Bounds on CH₃⁷⁺ (line with spacings R, 3R/2 and R, R = 1 bohr) carried over from other molecules

Two electrons move in the continuum around fixed nuclei: C, H(1), H(2) and H(3) lie on a line in that order, with spacings R, 3R/2 and R, where R = 1. In atomic units Ĥ = h₁ + h₂ + 1/r₁₂, with h = −∇²/2 − 6/r_C − 1/r_H(1) − 1/r_H(2) − 1/r_H(3). Energies omit the nuclear repulsion, 1/1 + 6/1 + 1/1.5 + 1/2.5 + 6/2.5 + 6/3.5 ≈ 12.181. The point group is C∞v, of whose rotations about the z axis only multiples of 45° are used to sort the states. How well do certified results for other charges and sizes bound the energy E of its lowest singlet and triplet, with no new integral?

Bounds are rounded outwards (lower ones down, upper ones up), with L/κ and its weighted sum rounded down and the cost of missing charge up. Percentages come from the printed numbers.

Let another molecule have the certified lower bound L, and fit on some of these centres when enlarged κ times. Scaling gives κT − ΣZ/r + 1/r₁₂ ≥ L/κ with its charges Z, where T is the kinetic energy. From a library of solved molecules of comparable charge and size, a linear program picks some, with weights w that use no more repulsion than Ĥ has (Σw ≤ 1), and leave a share t = 1 − Σwκ ≥ 0 of T. If charges totalling z are missing once w is rounded down, they and tT are bounded like a hydrogenic atom, which costs z²/t for singlets and 5z²/(8t) for triplets. Then E is at least Σ wL/κ less that cost. Each row names a molecule, its charges and the centres that it is put on, and κ is the first two centres' distance here over that in the molecule (rounded up if irrational). The linear program is run with molecules of up to two, three and then four centres, and a run is left out if it closes under a tenth of the remaining gap to the direct upper bound below.

singlets of diatomics | L | κ | Z at C | Z at H(1) | Z at H(2) | Z at H(3) | L/κ | w
BeLi⁵⁺ (4, 3) on C, H(1) | −16.063 | 1/2.5 = 0.4 | 4 | 3 | 0 | 0 | −40.158 | 0.268
C₂¹⁰⁺ (6, 6) on H(2), H(3) | −43.354 | 1/1.5 = 2/3 | 0 | 0 | 6 | 6 | −65.031 | 0.036
NH⁶⁺ (7, 1) on C, H(2) | −45.582 | 2.5/2.5 = 1 | 7 | 0 | 1 | 0 | −45.582 | 0.512
N₂¹²⁺ (7, 7) on C, H(2) | −57.682 | 2.5/1.5 = 5/3 | 7 | 0 | 7 | 0 | −34.610 | 0.037
N₂¹²⁺ (7, 7) on C, H(3) | −57.682 | 3.5/1.5 = 7/3 | 7 | 0 | 0 | 7 | −24.721 | 0.111
FC¹³⁺ (9, 6) on C, H(1) | −87.565 | 1/1 = 1 | 9 | 6 | 0 | 0 | −87.565 | 0.032
weighted sum |  | 7469/7500 | 5.98 | 0.996 | 0.987 | 0.993 | −43.2682 | 0.996

With z = 0.02 + 0.004 + 0.013 + 0.007 and t = 31/7500, E ≥ −43.2682 − 0.4684 = −43.7366.

singlets of up to four centres | L | κ | Z at C | Z at H(1) | Z at H(2) | Z at H(3) | L/κ | w
BeH₃⁵⁺ (4, 1, 1, 1) on C, H(1), H(2), H(3) | −16.372 | 1/1.25 = 0.8 | 4 | 1 | 1 | 1 | −20.465 | 0.045
BH₃⁶⁺ (5, 1, 1, 1) on C, H(1), H(2), H(3) | −24.736 | 1/1.25 = 0.8 | 5 | 1 | 1 | 1 | −30.920 | 0.954
weighted sum |  | 0.7992 | 4.95 | 0.999 | 0.999 | 0.999 | −30.4187 | 0.999

With z = 1.05 + 0.001 + 0.001 + 0.001 and t = 0.2008, E ≥ −30.4187 − 5.5220 = −35.9407. From above, the library's best singlet trial function for this shape, that of BH₃⁶⁺ (5, 1, 1, 1) on C, H(1), H(2), H(3), with κ = 0.8, has T ≤ 22.010, 1/r₁₂ ≤ 2.813 and Σ1/r ≥ 9.368 at C, 1.611 at H(1), 0.641 at H(2) and 0.458 at H(3), so E ≤ 22.010/0.8² + (2.813 − 6·9.368 − 1.611 − 0.641 − 0.458)/0.8 ≤ −35.740.

triplets of diatomics | L | κ | Z at C | Z at H(1) | Z at H(2) | Z at H(3) | L/κ | w
BHe⁵⁺ (5, 2) on C, H(1) | −17.661 | 1/2 = 0.5 | 5 | 2 | 0 | 0 | −35.322 | 0.278
BLi⁶⁺ (5, 3) on C, H(2) | −19.815 | 2.5/2.5 = 1 | 5 | 0 | 3 | 0 | −19.815 | 0.251
NH⁶⁺ (7, 1) on C, H(2) | −30.191 | 2.5/2.5 = 1 | 7 | 0 | 1 | 0 | −30.191 | 0.183
N₂¹²⁺ (7, 7) on C, H(3) | −57.681 | 3.5/1.5 = 7/3 | 7 | 0 | 0 | 7 | −24.721 | 0.126
OLi⁹⁺ (8, 3) on C, H(1) | −45.173 | 1/1.25 = 0.8 | 8 | 3 | 0 | 0 | −56.467 | 0.147
FB¹²⁺ (9, 5) on H(3), H(2) | −66.272 | 1/1 = 1 | 0 | 0 | 5 | 9 | −66.272 | 0.012
weighted sum |  | 0.9966 | 5.984 | 0.997 | 0.996 | 0.99 | −32.5288 | 0.997

With z = 0.016 + 0.003 + 0.004 + 0.01 and t = 0.0034, E ≥ −32.5288 − 0.2002 = −32.7290.

triplets of up to four centres | L | κ | Z at C | Z at H(1) | Z at H(2) | Z at H(3) | L/κ | w
BeH₃⁵⁺ (4, 1, 1, 1) on C, H(1), H(2), H(3) | −12.582 | 1/1.25 = 0.8 | 4 | 1 | 1 | 1 | −15.728 | 0.045
BH₃⁶⁺ (5, 1, 1, 1) on C, H(1), H(2), H(3) | −17.998 | 1/1.25 = 0.8 | 5 | 1 | 1 | 1 | −22.498 | 0.954
weighted sum |  | 0.7992 | 4.95 | 0.999 | 0.999 | 0.999 | −22.1709 | 0.999

With z = 1.05 + 0.001 + 0.001 + 0.001 and t = 0.2008, E ≥ −22.1709 − 3.4513 = −25.6222. From above, the library's best triplet trial function for this shape, that of BH₃⁶⁺ (5, 1, 1, 1) on C, H(1), H(2), H(3), with κ = 0.8, has T ≤ 14.809, 1/r₁₂ ≤ 0.898 and Σ1/r ≥ 6.013 at C, 2.321 at H(1), 0.791 at H(2) and 0.524 at H(3), so E ≤ 14.809/0.8² + (0.898 − 6·6.013 − 2.321 − 0.791 − 0.524)/0.8 ≤ −25.380.

Solving this system directly shows the losses. In brackets is each bound's distance from the direct upper bound, relative to the ionization energy (the ion's ground energy, from a separate trial function, less this level's upper bound: −19.689 + 35.785 = 16.096 for ¹Σ⁺, −19.689 + 25.433 = 5.744 for ³Σ⁺):

spin | direct enclosure | direct, without electron repulsion | carried lower bounds | carried upper bound
singlet | [−35.7853862, −35.7853751] | −39.388 (22%) | −43.7366 (49%), −35.9407 (0.96%) | −35.740 (0.28%)
triplet | [−25.433914, −25.433332] | −26.619 (21%) | −32.7290 (127%), −25.6222 (3.3%) | −25.380 (0.93%)

The carried bounds alone put the triplet at least 10.1178 above the singlet.